Pairing of 34 active neutrons in orbits of a spherical Nilsson potential: quasi-spin bounds

Above a frozen core, the model keeps six levels (0h11/2, 1f7/2, 0h9/2, 2p3/2, 0i13/2, 1f5/2) at ε = 0, 4, 5.3, 6.6, 6.7, 7.4 MeV, with room for Ω = 6, 4, 5, 2, 7, 3 time-reversed pairs. All 34 neutrons are paired (seniority 0). With p_j pairs in level j, and S₊ = Σ S_j₊ creating a pair in any state,
H = 8 p₂ + 10.6 p₃ + 13.2 p₄ + 13.4 p₅ + 14.8 p₆ − G S₊S₋, G = 0.8 MeV.
Bound the lowest energy E in this sector.

Bounds are rounded outwards (lower ones down, upper ones up), and the terms that go into them to the safe side. Gaps come from the printed numbers, unless stated otherwise.

The levels are quasi-spins 3, 2, 5/2, 1, 7/2, 3/2, with S_j₊S_j₋ = p_j(Ω_j − p_j + 1). The Fermi sea p = (6, 4, 5, 2, 0, 0) gives E ≤ 111.4 − 0.8·(6·1 + 4·1 + 5·1 + 2·1) = 97.8. The total quasi-spin is ≤ 27/2, so its Casimir gives S₊S₋ ≤ 17·11 = 187 and E ≥ 111.4 − 0.8·187 = −38.2. The state φ that attains 187 fills each level to 17/27, and has energy (17/27)·249.6 − 149.6 ≤ 7.6.

Cauchy–Schwarz. Here the hole ordering S₊S₋ = S₋S₊ + 7 does better. With weights w = 0.17, 0.14, 0.19, 0.1, 0.26, 0.14 of sum 1, S₋S₊ ≤ Σ S_j₋S_j₊/w_j, so H ≥ Σ f_j(p_j) − 5.6 with convex f_j:
f₁ = −(0.8/0.17)(p + 1)(6 − p), increments −18.8, −9.4, 0, 9.4, 18.8, 28.2
f₂ = 8 p − (0.8/0.14)(p + 1)(4 − p), increments −3.4, 8.0, 19.4, 30.9
f₃ = 10.6 p − (0.8/0.19)(p + 1)(5 − p), increments −2.0, 6.4, 14.8, 23.2, 31.7
f₄ = 13.2 p − (0.8/0.1)(p + 1)(2 − p), increments 13.2, 29.2
f₅ = 13.4 p − (0.8/0.26)(p + 1)(7 − p), increments −2.0, 4.2, 10.3, 16.5, 22.6, 28.8, 34.9
f₆ = 14.8 p − (0.8/0.14)(p + 1)(3 − p), increments 9.1, 20.5, 31.9
The 17 smallest increments end at 19.4 (next: 20.5) and give p = (5, 3, 3, 1, 4, 1), so E ≥ −28.24 + 1.14 − 1.89 − 2.8 + 7.44 − 8.06 − 5.6 ≥ −38.1.

Pair vibrations (RPA). Close the lowest three levels, with 15 pairs and energy 85. Let b = S_j₋/√Ω_j above and S_j₊/√Ω_j below. Then b†b is at most the number of excitations and [b, b†] ≤ 1, so Bogoliubov's sum of squares for true bosons, if stable, still bounds H from below. Give the bosons the coupling 0.077, and bound the other 0.723 of G by the Casimir. The modes solve
6/z + 4/(z − 8) + 5/(z − 10.6) + 2/(13.2 − z) + 7/(13.4 − z) + 3/(14.8 − z) = 1/0.077.
At z = 12.06 the left side is at most 0.498 + 0.986 + 3.425 + 1.755 + 5.224 + 1.095 < 1/0.077, so this chemical potential is stable, and the roots below that are ≤ 0.46, 8.33 and 11.51. Their shifts from the closed levels give the zero-point energy, and the two extra pairs count at the chemical potential, so E ≥ 85 + 2·12.06 − (0.46 − 0) − (8.33 − 8) − (11.51 − 10.6) − 0.723·187 ≥ −27.8.

Two-level pieces. Write H as a sum of five pieces, each with one step of the spectrum and a share of G, so that E is at least the sum of their minima. With q pairs above level k, a piece is tridiagonal in q, for two quasi-spins that Perron–Frobenius makes maximal.
k | piece | quasi-spins | q | lowest ≥
1 | 8 q − 0.376 S₊S₋ | 3, 21/2 | 11 to 17 | 29.45
2 | 2.6 q − 0.16 S₊S₋ | 5, 17/2 | 7 to 17 | −4.35
3 | 2.6 q − 0.184 S₊S₋ | 15/2, 6 | 2 to 12 | −16.99
4 | 0.2 q − 0.016 S₊S₋ | 17/2, 5 | 0 to 10 | −1.88
5 | 1.4 q − 0.064 S₊S₋ | 12, 3/2 | 0 to 3 | −10.11
Piece 1 has diagonal (40.248, 47.12, 55.496, 65.376, 76.76, 89.648, 104.04) and off-diagonal −0.376·(√720, √1170, √1344, √1260, √960, √510). Shifted by −29.45, its pivots are 10.8, 8.24, 5.98, 4.15, 4.39, 29.3, 72 > 0.
Piece 5 has diagonal (−8.704, −8.008, −7.056, −5.848) and off-diagonal −0.064·(√408, 24, √450). Shifted by 10.11, its pivots are 1.41, 0.913, 0.471, 0.35 > 0.
Summing all five, E ≥ −3.88.

Barta. No off-diagonal element of H is positive, so E is at least the least local energy Hψ/ψ of any ψ > 0. With the amplitude Π x_j^p_j on each placement of the 17 pairs, Hψ/ψ = Σ 2ε_j p_j − G[17 + (Σ p_j/x_j)(Σ (Ω_j − p_j) x_j)]. For x = 1, 0.742, 0.665, 0.58, 0.573, 0.533, the five lowest of the 1,385 fillings p and the highest are
(6, 0, 0, 1, 7, 3): 151.4 − 0.8·(17 + 25.5691·6.873) ≥ −2.79
(6, 0, 0, 2, 6, 3): 151.2 − 0.8·(17 + 25.548·6.866) ≥ −2.74
(6, 4, 0, 0, 4, 3): 130 − 0.8·(17 + 24.0002·6.204) ≥ −2.72
(0, 0, 5, 2, 7, 3): 217.6 − 0.8·(17 + 28.812·8.968) ≥ −2.71
(6, 4, 0, 0, 5, 2): 128.6 − 0.8·(17 + 23.87·6.164) ≥ −2.71
(1, 4, 5, 2, 5, 0): 178.4 − 0.8·(17 + 26.084·7.745) ≥ 3.18
So E ≥ −2.79.

The projected BCS state (S₁₊ + 0.71 S₂₊ + 0.63 S₃₊ + 0.55 S₄₊ + 0.55 S₅₊ + 0.51 S₆₊)¹⁷|0⟩/17! has a squared norm of about 15.0, the t¹⁷ coefficient of (1 + t)⁶ (1 + 0.5041 t)⁴ (1 + 0.3969 t)⁵ (1 + 0.3025 t)² (1 + 0.3025 t)⁷ (1 + 0.2601 t)³. It has ⟨p⟩ ≈ 4.83, 2.68, 3.07, 1.09, 3.81, 1.52 and, from unrounded values, Σ 2ε_j⟨p_j⟩ ≤ 141.9011 and ⟨S₊S₋⟩ ≥ 177.928, so E ≤ 141.9011 − 0.8·177.928 ≤ −0.441. Barta's least and greatest local energies Hψ/ψ for a converged ψ > 0 (1,385 components, 60 ms) give −0.445 ≤ E ≤ −0.444, with ⟨p⟩ ≈ 4.83, 2.69, 3.06, 1.10, 3.80, 1.52. That upper bound is a gain of 98.244 MeV on the sea, of which this projected state misses 0.0031%.

The column G = 0.8 gives the gap from each lower bound above to −0.444, as a share of that gain. The other two use their own gains, and retuned, unrounded bounds.
method | G = 0.2 | G = 0.8 | G = 3.2 | time
Casimir | 209% | 38% | 8.7% | <1 ms
Cauchy–Schwarz | 66% | 38% | 30% | 50 ms
bosons | 114% | 28% | 6.6% | 0.2 s
two-level pieces | 46% | 3.5% | 0.19% | 0.1 s
Barta | 24% | 2.4% | 0.16% | 70 ms